Barta bounds for the odd (0,0) level of charges 5 and 4 in a plane at R = 1.5

An electron in ℝ² has H = −½Δ − 5/r_A − 4/r_B in atomic units, with A and B fixed 1.5 apart. With ξ = (r_A+r_B)/1.5 and η = (r_B−r_A)/1.5, the odd (0,0) state is y f(ξ)g(η), y being the coordinate across the axis, where f has no node and g has no node. We enclose its energy E without any integral.

Bounds are rounded outwards (lower ones down, upper ones up). Gaps come from the printed bounds.

The atomic ψ = y exp(−(10/3)r_A) has Hψ/ψ = −50/9 − 4/r_B, which has no floor. With both cusps, y exp(−(10/3)r_A − (8/3)r_B) has Hψ/ψ = −82/9 − (80/9)cos θ, where AB subtends θ at the electron, so −18 ≤ E ≤ −2/9.

For E = −(8/9)p², 2r_Ar_B(H−E) acts on fg as the sum of
X = −(ξ²−1)∂² − 3ξ∂ + p²(ξ²−1) − 13.5ξ and Y = −(1−η²)∂² + 3η∂ + p²(1−η²) − 1.5η.
X's lowest eigenvalue α and Y's lowest β grow with p and cancel at this level, so α + β ≥ 0 at some p proves E ≥ −(8/9)p². By Barta's inequality they lie within the ranges of Xf/f and Yg/g for positive trial functions.

From below, take p = 3.07, t = (ξ−1)/(ξ+1) in [0,1), and f = (ξ+1)^(0.7) e^(−3.07ξ)h(t). Then Xf/f has the term (6.14×2.2 − 13.5)ξ ≥ 0.008, and the rest is −5.348 − 0.84t − [t(1−t)²h″ + (1.5 − 12.88t − 0.9t²)h′]/h. Put h = exp(∫v dt) with v = 0.06. That makes the rest
−5.438 − 0.0708t + 0.0612t² − 0.0036t³,
whose turning and end values are −5.4380 at t = 0, −5.4592 at 0.61 and −5.4512 at 1. Adding the ξ term's 0.008, α ≥ −5.452.
Put g = exp(∫v dη) with v = 1.13 + 2.11η − 0.91η². Then Yg/g = 9.4249 − 1.5η − 9.4249η² − (1−η²)(3.3869 + 2.9486η + 2.3955η² − 3.8402η³ + 0.8281η⁴) + 3η(1.13 + 2.11η − 0.91η²)
= 6.038 − 1.0586η − 2.1035η² + 4.0588η³ + 1.5674η⁴ − 3.8402η⁵ + 0.8281η⁶,
whose turning and end values are 7.1700 at η = −1, 5.4737 at −0.71, 6.1392 at −0.18, 5.4651 at 0.59, 5.5416 at 0.89 and 5.4900 at 1. So β ≥ 5.465, α + β ≥ 0.013, and E ≥ −(8/9)(3.07)² ≥ −8.38. Here and below, coefficients are shown rounded, but each step and value uses the exact ones.

From above, take p = 3.04, and f = (ξ+1)^(0.72) e^(−3.04ξ)h(t). Then Xf/f has the term (6.08×2.22 − 13.5)ξ ≤ −0.0024, and the rest is −5.4576 − 0.8784t − [t(1−t)²h″ + (1.5 − 12.72t − 0.94t²)h′]/h. Put h = exp(∫v dt) with v = 0.06. That makes the rest
−5.5476 − 0.1188t + 0.0636t² − 0.0036t³,
which runs from −5.5476 at t = 0 to −5.6064 at 1. Adding the ξ term's −0.0024, α ≤ −5.550.
Put g = exp(∫v dη) with v = 1.61 + 1.14η − 0.42η². Then Yg/g = 9.2416 − 1.5η − 9.2416η² − (1−η²)(3.7321 + 2.8308η − 0.0528η² − 0.9576η³ + 0.1764η⁴) + 3η(1.61 + 1.14η − 0.42η²)
= 5.5095 + 0.4992η − 2.0367η² + 2.5284η³ − 0.2292η⁴ − 0.9576η⁵ + 0.1764η⁶,
whose turning and end values are 1.3500 at η = −1, 5.5477 at 0.18, 5.5242 at 0.53, 5.5385 at 0.81 and 5.4900 at 1. So β ≤ 5.548, α + β ≤ −0.002, and E ≤ −(8/9)(3.04)² ≤ −8.214.

At p = 3.07, α's floor −5.452 becomes −6.18 without the coefficient 0.06. At p = 3.07, β's floor 5.465 becomes 2.10 without the coefficient 1.13, −0.84 without the coefficient 2.11 and 4.39 without the coefficient −0.91. Without (ξ+1)^(0.7), Xf/f would fall like −4.29ξ and give no bound.

Tuning p and the polynomials in the two exponents, of the listed degrees in t and η, gives these bounds on E. It starts from a fit to the finite-difference results below. The slack is how far the floors lie under α and β at the true p.
degrees | lower | upper | gap/(−E) | slack under α, β | time
0, 0 | −21.7 | −6.2 | 187% | 0.8, 7 | 3 ms
0, 1 | −18.1 | −7.9 | 123% | 0.8, 6 | 30 ms
1, 2 | −8.76 | −8.17 | 7.1% | 0.0004, 0.6 | 80 ms
1, 3 | −8.36 | −8.22 | 1.7% | 0.0004, 0.1 | 60 ms
2, 4 | −8.348 | −8.253 | 1.1% | 2×10⁻⁵, 0.1 | 90 ms
3, 6 | −8.282 | −8.270 | 0.15% | <10⁻⁶, 0.008 | 0.1 s
4, 8 | −8.2763 | −8.2735 | 0.034% | <10⁻⁶, 0.002 | 90 ms

Finite differences, uncertified, give E ≈ −8.27502 and α = −β ≈ −5.516. At degree 3, the best Yg/g touches its floor at −0.72 (weight 0.11), 0.60 (weight 0.66) and 1.00 (weight 0.23), the weights being the Lagrange multipliers of the search for the highest floor. As a distribution these have ⟨η⟩ = 0.55 and ⟨η²⟩ = 0.52, against the true 0.61 and 0.51.